Rydberg blockade on a triangulated polyhedron with 16 vertices, at detuning Δ = 2

Among 16 atoms, the blockaded pairs are the path 1–2–…–16, 1–3, 1–5, 1–6, 2–4, 2–5, 3–6, 3–14, 3–15, 4–8, 4–14, 5–7, 5–8, 6–15, 7–9, 7–11, 7–15, 8–13, 8–14, 9–11, 9–13, 10–12, 10–13, 11–15, 11–16, 12–16, 13–16, 14–16. No such pair may be doubly excited. In units of half the Rabi frequency, H = −Σ σˣᵢ − Δk on the allowed configurations, where k counts excited atoms and Δ = 2. Bound the lowest energy E₀.

Bounds, including those on Hψ/ψ, ⟨k⟩ and the cliques' levels, are rounded outwards (lower ones down, upper ones up) unless marked ≈. Widths come from the printed bounds.

Keeping the blockade only inside the cliques {1,5,6}, {2,3,4}, {7,8,9}, {10,12,13}, {11}, {14,15,16} enlarges the space, which can only lower the energy. Each clique is then a superatom whose drive grows as √size, with lowest level −(2 + √(4 + 4×3))/2 = −3 and −(2 + √(4 + 4×1))/2 > −2.415, so E₀ ≥ −5×3 − 2.415 = −17.415.

Off-diagonal elements are ≤ 0, so E₀ ≥ min Hψ/ψ for any ψ > 0 (Barta). The N(k) configurations with k excitations leave at most F(k) atoms free to be excited. Take ψ = 0.95ᵏ. Then Hψ/ψ (last column) is lowest for an excited set that leaves the most free:
k | N | such a set | its free atoms | F | −k/0.95 − 2k − 0.95F ≥
0 | 1 | {} | {1…16} | 16 | −15.2
1 | 16 | {1} | {4,7…16} | 11 | −13.51
2 | 78 | {1,4} | {7,9…13,15,16} | 8 | −13.71
3 | 128 | {1,4,7} | {10,12,13,16} | 4 | −12.96
4 | 56 | {1,4,7,10} | {16} | 1 | −13.17
5 | 4 | {1,4,7,10,16} | {} | 0 | −15.27
So this ψ gives E₀ ≥ −15.27. From above, ψ = 1.3ᵏ weights the rows by N×1.69ᵏ ≈ 1, 27.0, 223, 618, 457, 55.1. The unrounded weights give ⟨k⟩ ≥ 3.208, so E₀ ≤ −(2 + 2/1.3)⟨k⟩ ≤ −11.35.

Now let ψ be any function of k. Barta gives E₀ ≥ −13.4 if every ratio r(k) = ψ(k+1)/ψ(k) has F(k)r(k) ≤ 13.4 − 2k − k/r(k−1). Rounding each down:
  r(0) = 13.4/16 → 0.837
  r(1) = (13.4 − 2 − 1/0.837)/11 → 0.927
  r(2) = (13.4 − 4 − 2/0.927)/8 → 0.905
  r(3) = (13.4 − 6 − 3/0.905)/4 → 1.021
  r(4) = (13.4 − 8 − 4/1.021)/1 → 1.482
and finally 13.4 − 10 − 5/1.482 ≈ 0.026 ≥ 0. This is a tridiagonal eigenproblem with squared off-diagonals (k+1)F(k) = 16, 22, 24, 16, 5. Rayleigh's upper bound replaces F(k) by its mean (k+1)N(k+1)/N(k), giving 16, 2²×78/16 ≈ 19.5, 3²×128/78 ≈ 14.8, 4²×56/128 ≈ 7.00, 5²×4/56 ≈ 1.79.

Or each excited atom brings its own factor:
atoms | neighbours | factor | true occupation ≈
1, 2, 10, 12 | 1: {2,3,5,6} | 1.14 | 0.39
4, 6, 9, 16 | 4: {2,3,5,8,14} | 1.14 | 0.38
3, 5, 11, 13 | 3: {1,2,4,6,14,15} | 0.59 | 0.01
7, 8, 14, 15 | 7: {5,6,8,9,11,15} | 0.81 | 0.19
Of the 283 configurations, none is worse than the first of these three:
  {3,5,11,13} excited, none free: −8 − 4/0.59 ≥ −14.780
  {2,6,9,12,14} excited, none free: −10 − 4/1.14 − 1/0.81 ≥ −14.744
  none excited, all free: −8×1.14 − 4×0.59 − 4×0.81 ≥ −14.720
So E₀ ≥ −14.780, against −15.27 with one factor.

Barta's and Rayleigh's bounds, each optimized separately, with parameters counted after symmetry and widths relative to the 2.292 that driving provably gains below −10:
  ψ(k), from the two tridiagonal eigenvalues (5 parameters): [−13.3951, −11.6119], 78%
  a factor per excited atom (4 parameters): [−14.7407, −11.7797], 129%
  × a function of k (8 parameters): [−13.1926, −11.9417], 55%
  × a factor per free atom (12 parameters): [−12.5855, −12.2053], 17%
  × second-neighbour pair factors (21 parameters): [−12.3754, −12.2877], 3.8%
  eigenvector (all 283 configurations): [−12.2921, −12.2920]

With 21 parameters, the ψ found by minimizing ⟨H⟩ has min Hψ/ψ ≈ −15.21, while Barta's best ψ has ⟨H⟩ ≈ −12.26.

Eigenvectors also give E₀ ≥ −11.353 at Δ = 1.75 and −13.2978 at 2.25. By concavity in Δ, the ground state's ⟨k⟩ lies between 4(12.292 − 11.353) = 3.756 and 4(13.2978 − 12.292) = 4.0232.